Electrons at fillings 1/9, 1/3 and 1/2 of the lowest Landau level, in a square quantum well

Spin-polarized electrons on the infinite plane are confined to the lowest Landau level, with ν particles per flux quantum. Lengths are in magnetic lengths ℓ, and energies in e²/ℓ. The heights z and z′ are averaged over the lowest subband of a well of width 1, with density ∝ sin²(πz). The pair potential is v(r) = ⟨1/√(r² + (z − z′)²)⟩, with transform v̂(k) = (2π/k)⟨exp(−k|z − z′|)⟩. We bound ε, the least interaction energy per particle less the uniform mean field, in this projected model.

Bounds are rounded outwards: lower ones and their terms down, and upper ones (the trial states' energies) up. Gaps and percentages come from the printed numbers.

The guiding centres Rⱼ have a structure factor s = ⟨|Σⱼ exp(ik·Rⱼ)|²⟩/N ≥ 0, averaged over angles and without the mean density's peak. Write x = k² and [f] = ∫s f exp(−x/2) dx. A particle has on average aₘ = 2ν − 2(−1)ᵐ + [Lₘ] ≥ 0 partners of relative angular momentum m, with Laguerre's Lₘ(x). The statistics make aₘ = 0 for even m. With U = v̂/(4π), ε = ε₀ + [U]/2, where ε₀ = −½∫U exp(−x/2) dx = −0.54027, rounded down. Since s ≥ 0, any W ≤ U has [W] ≤ [U]. A certificate is a W whose moment the constraints bound from below. Interval arithmetic proves each inequality for all x > 0.

Those are the pair constraints. For three-fermion operators O, ⟨O†O + OO†⟩ ≥ 0 gives matrix conditions on the same unknowns. T2 is for a pair with odd m and a hole with angular momentum j about it, up to some m + j. Its diagonal is aₘ/4 + [ψ] ≥ 1, where ψ = 2(i!/(i + l)!) xˡ Lᵢ⁽ˡ⁾(x)² exp(−x/2), i = min(m, j) and l = |m − j|. T1 is for three particles, up to some total angular momentum, and starts with 3a₁ + a₃ ≥ 16 − 16/(3ν).

ν = 1/9.
W = 0.472L₀ + 0.15L₁ + 0.064L₂ + 0.031L₃ + 0.013L₄ + 0.005L₅ = 0.735 − 0.448x + 0.285x²/2 − 0.133x³/6 + 0.038x⁴/24 − 0.005x⁵/120 ≤ U

x | 0.5 | 1.1 | 2 | 4.9 | 7 | 12.9
U | 0.6143 | 0.3884 | 0.2696 | 0.1504 | 0.1174 | 0.0751
W | 0.5440 | 0.3874 | 0.2557 | 0.1484 | 0.0796 | 0.0458

So [W] = 0.726 − 1.47ν + 0.15a₁ + 0.031a₃ + 0.005a₅, and ε ≥ −0.54027 + 0.28133 = −0.25894.

ν = 1/3. Use T2 for m = 1 and j = 2, with ψ = x(2 − x)² exp(−x/2). The optimum with pair constraints alone violates it, with a₁/4 + [ψ] = 0.851.
W = 0.363L₀ + 0.07905L₁ + 0.0149L₂ + 0.0017L₃ + 0.0118ψ = 0.45865 − 0.11395x + 0.02x²/2 − 0.0017x³/6 + 0.0118ψ ≤ U

x | 0.5 | 1 | 2.4 | 4 | 6.1 | 13.2
U | 0.6143 | 0.4111 | 0.2404 | 0.1724 | 0.1293 | 0.0738
W | 0.4145 | 0.3616 | 0.2402 | 0.1703 | 0.1286 | 0.0718

So [W] = 0.6061 − 0.9173ν + 0.0761a₁ + 0.0017a₃ + 0.0118(a₁/4 + [ψ] − 1), and ε ≥ −0.54027 + 0.15016 = −0.39011.

ν = 1/2. Use T2 for m = 1 and j = 4, with ψ = (1/12)x³(4 − x)² exp(−x/2). The optimum with pair constraints alone violates it, with a₁/4 + [ψ] = 0.567.
W = 0.3369L₀ + 0.079075L₁ + 0.0121L₂ + 0.0246L₃ + 0.0211ψ = 0.452675 − 0.177075x + 0.0859x²/2 − 0.0246x³/6 + 0.0211ψ ≤ U

x | 0.5 | 1 | 2 | 2.9 | 4 | 5.4 | 7 | 10
U | 0.6143 | 0.4111 | 0.2696 | 0.2129 | 0.1724 | 0.1407 | 0.1174 | 0.0908
W | 0.3765 | 0.3240 | 0.2582 | 0.2125 | 0.1692 | 0.1398 | 0.0753 | −0.6966

So [W] = 0.190275 + 0.0211(a₁/4 + [ψ] − 1) + 0.0246(3a₁ + a₃ − 16/3), and ε ≥ −0.54027 + 0.09513 = −0.44514.

Upper bounds come from Hartree–Fock states. Uniform occupation gives νε₀, and each density wave adds its direct energy less its exchange.

State | ν = 1/9 | ν = 1/3 | ν = 1/2
uniform occupation | −0.0600 | −0.1800 | −0.2701
stripes | −0.2041 (period 6.5) | −0.3300 (period 4.3) | −0.3880 (period 4.1)
triangular Wigner crystal | −0.2386 | −0.3569 | −0.3982
triangular crystal of 2-particle bubbles | −0.1272 | −0.3223 | −0.3909

Optimized lower bounds follow, first from the pair constraints up to a given m, and last with one group of them left out.

Constraints | ν = 1/9 | ν = 1/3 | ν = 1/2 | Time
s ≥ 0 alone | −0.5403 | −0.5403 | −0.5403 | –
m ≤ 1 | −0.3177 | −0.4015 | −0.4541 | 0.07 s
m ≤ 3 | −0.2741 | −0.3917 | −0.4541 | 0.05 s
m ≤ 5 | −0.2576 | −0.3917 | −0.4541 | 0.05 s
m ≤ 7 | −0.2502 | −0.3917 | −0.4503 | 0.06 s
m ≤ 11 | −0.2452 | −0.3909 | −0.4501 | 0.09 s
m ≤ 15 | −0.2446 | −0.3905 | −0.4501 | 0.1 s
m ≤ 19 | −0.2445 | −0.3904 | −0.4501 | 0.1 s
pairs and T1 to 15 | −0.2445 | −0.3904 | −0.4352 | 0.2 s
pairs and T2 to 4 | −0.2445 | −0.3893 | −0.4489 | 0.1 s
pairs and T2 to 10 | −0.2445 | −0.3845 | −0.4312 | 0.5 s
pairs and T1 to 15 and T2 to 16 | −0.2445 | −0.3828 | −0.4299 | 1.3 s
m ≤ 19 without the statistics' zeros | −0.2445 | −0.3914 | −0.4535 | –
m ≤ 19 without aₘ ≥ 0 | −0.3803 | −0.4203 | −0.4503 | –

With gaps relative to the best trial state's gain over uniform occupation:
At ν = 1/9, −0.2445 ≤ ε ≤ −0.2386 (3.3%); T1 and T2 add nothing visible to the pair constraints.
At ν = 1/3, −0.3828 ≤ ε ≤ −0.3569 (15%); T1 and T2 close 23% of the gap that pairs leave.
At ν = 1/2, −0.4299 ≤ ε ≤ −0.3982 (25%); T1 and T2 close 39% of the gap that pairs leave.

The first amplitudes at the relaxations' optima are uncertified, and 0 means under 0.0005.

m | 1 | 3 | 5 | 7
pseudopotential Vₘ | 0.438 | 0.276 | 0.218 | 0.185
ν = 1/9: aₘ with pair constraints | 0 | 0 | 0 | 0
with T1 and T2 | 0 | 0 | 0 | 0
in the best trial state | 0 | 0.0007 | 0.01 | 0.06
ν = 1/3: aₘ with pair constraints | 0 | 0.38 | 4.95 | 0.90
with T1 and T2 | 0 | 1.51 | 2.28 | 1.18
in the best trial state | 0.28 | 1.40 | 2.08 | 1.52
ν = 1/2: aₘ with pair constraints | 0.17 | 4.63 | 1.59 | 0
with T1 and T2 | 0.71 | 3.20 | 2.04 | 1.28
in the best trial state | 1.17 | 2.57 | 1.99 | 1.50